Rydberg blockade on a 9-site patch of the maple-leaf lattice, at detuning Δ = 3

9 atoms sit on a triangular grid of spacing 1 (dots are empty):
   .   .   1
 2   3   4   5
   6   7   .
 .   8   9   .
A radius of 1.9 blockades 21 pairs: 1–3, 1–4, 1–5, 2–3, 2–6, 2–7, 3–4, 3–6, 3–7, 3–8, 4–5, 4–6, 4–7, 4–9, 5–7, 6–7, 6–8, 6–9, 7–8, 7–9, 8–9. No such pair may be doubly excited. In units of half the Rabi frequency, H = −Σ σˣᵢ − Δk on the allowed configurations, where k counts excited atoms and Δ = 3. Bound the lowest energy E₀.

Bounds, including those on Hψ/ψ, ⟨k⟩ and the cliques' levels, are rounded outwards (lower ones down, upper ones up). Widths come from the printed bounds.

Keeping the blockade only inside the cliques {1,4,5}, {2,3,6,7}, {8,9} enlarges the space, which can only lower the energy. Each clique is then a superatom whose drive grows as √size, with lowest level −(3 + √(9 + 4×4))/2 = −4, −(3 + √(9 + 4×3))/2 > −3.792 and −(3 + √(9 + 4×2))/2 > −3.562, so E₀ ≥ −4 − 3.792 − 3.562 = −11.354.

Off-diagonal elements are ≤ 0, so E₀ ≥ min Hψ/ψ for any ψ > 0 (Barta). The N(k) configurations with k excitations leave at most F(k) atoms free to be excited. Take ψ = 1.26ᵏ. Then Hψ/ψ (last column) is lowest for an excited set that leaves the most free:
k | N | such a set | its free atoms | F | −k/1.26 − 3k − 1.26F ≥
0 | 1 | {} | {1…9} | 9 | −11.34
1 | 9 | {1} | {2,6,7,8,9} | 5 | −10.1
2 | 15 | {2,8} | {1,4,5} | 3 | −11.37
3 | 6 | {1,2,8} | {} | 0 | −11.39
So this ψ gives E₀ ≥ −11.39. From above, ψ = 2.5ᵏ weights the rows by N×6.25ᵏ ≈ 1, 56.3, 586, 1465. The unrounded weights give ⟨k⟩ ≥ 2.667, so E₀ ≤ −(3 + 2/2.5)⟨k⟩ ≤ −10.13.

Now let ψ be any function of k. Barta gives E₀ ≥ −11.29 if every ratio r(k) = ψ(k+1)/ψ(k) has F(k)r(k) ≤ 11.29 − 3k − k/r(k−1). Rounding each down:
  r(0) = 11.29/9 → 1.254
  r(1) = (11.29 − 3 − 1/1.254)/5 → 1.498
  r(2) = (11.29 − 6 − 2/1.498)/3 → 1.318
and finally 11.29 − 9 − 3/1.318 ≈ 0.014 ≥ 0. This is a tridiagonal eigenproblem with squared off-diagonals (k+1)F(k) = 9, 10, 9. Rayleigh's upper bound replaces F(k) by its mean (k+1)N(k+1)/N(k), giving 9, 2²×15/9 ≈ 6.67, 3²×6/15 ≈ 3.60.

Or each excited atom brings its own factor:
atoms | neighbours | factor | true occupation ≈
1 | 1: {3,4,5} | 1.21 | 0.31
2 | 2: {3,6,7} | 1.82 | 0.87
5 | 5: {1,4,7} | 1.41 | 0.41
8 | 8: {3,6,7,9} | 1.67 | 0.54
9 | 9: {4,6,7,8} | 1.67 | 0.32
3 | 3: {1,2,4,6,7,8} | 1.5 | 0.04
4 | 4: {1,3,5,6,7,9} | 1.21 | 0.12
6 | 6: {2,3,4,7,8,9} | 0.24 | 0.001
7 | 7: {2…6,8,9} | 0.24 | 0.0003
Of the 31 configurations, none is worse than the first of these three:
  {1,7} excited, none free: −6 − 1/1.21 − 1/0.24 ≥ −10.994
  {1,6} excited, none free: −6 − 1/1.21 − 1/0.24 ≥ −10.994
  {2,8} excited, {1,4,5} free: −6 − 1/1.82 − 1/1.67 − 2×1.21 − 1.41 ≥ −10.979
So E₀ ≥ −10.994, against −11.39 with one factor.

Barta's and Rayleigh's bounds, each optimized separately, with parameters counted after symmetry and widths relative to the 1.5685 that driving provably gains below −9:
  ψ(k), from the two tridiagonal eigenvalues (3 parameters): [−11.2814, −10.1615], 71%
  a factor per excited atom (9 parameters): [−10.9744, −10.5421], 28%
  × a function of k (11 parameters): [−10.8970, −10.5430], 23%
  × a factor per free atom (19 parameters): [−10.6089, −10.5677], 2.6%
  × pair factors at distance 2 in the blockade graph (29 parameters): [−10.5731, −10.5684], 0.30%
  eigenvector (all 31 configurations): [−10.5686, −10.5685]

Eigenvectors also give E₀ ≥ −9.9225 at Δ = 2.75 and −11.2258 at 3.25. By concavity in Δ, the ground state's ⟨k⟩ lies between 4(10.5685 − 9.9225) = 2.584 and 4(11.2258 − 10.5685) = 2.6292. So a measurement finds one of the 6 maximum independent sets with probability ≥ ⟨k⟩ − 2 ≥ 0.584 (numerically 0.66).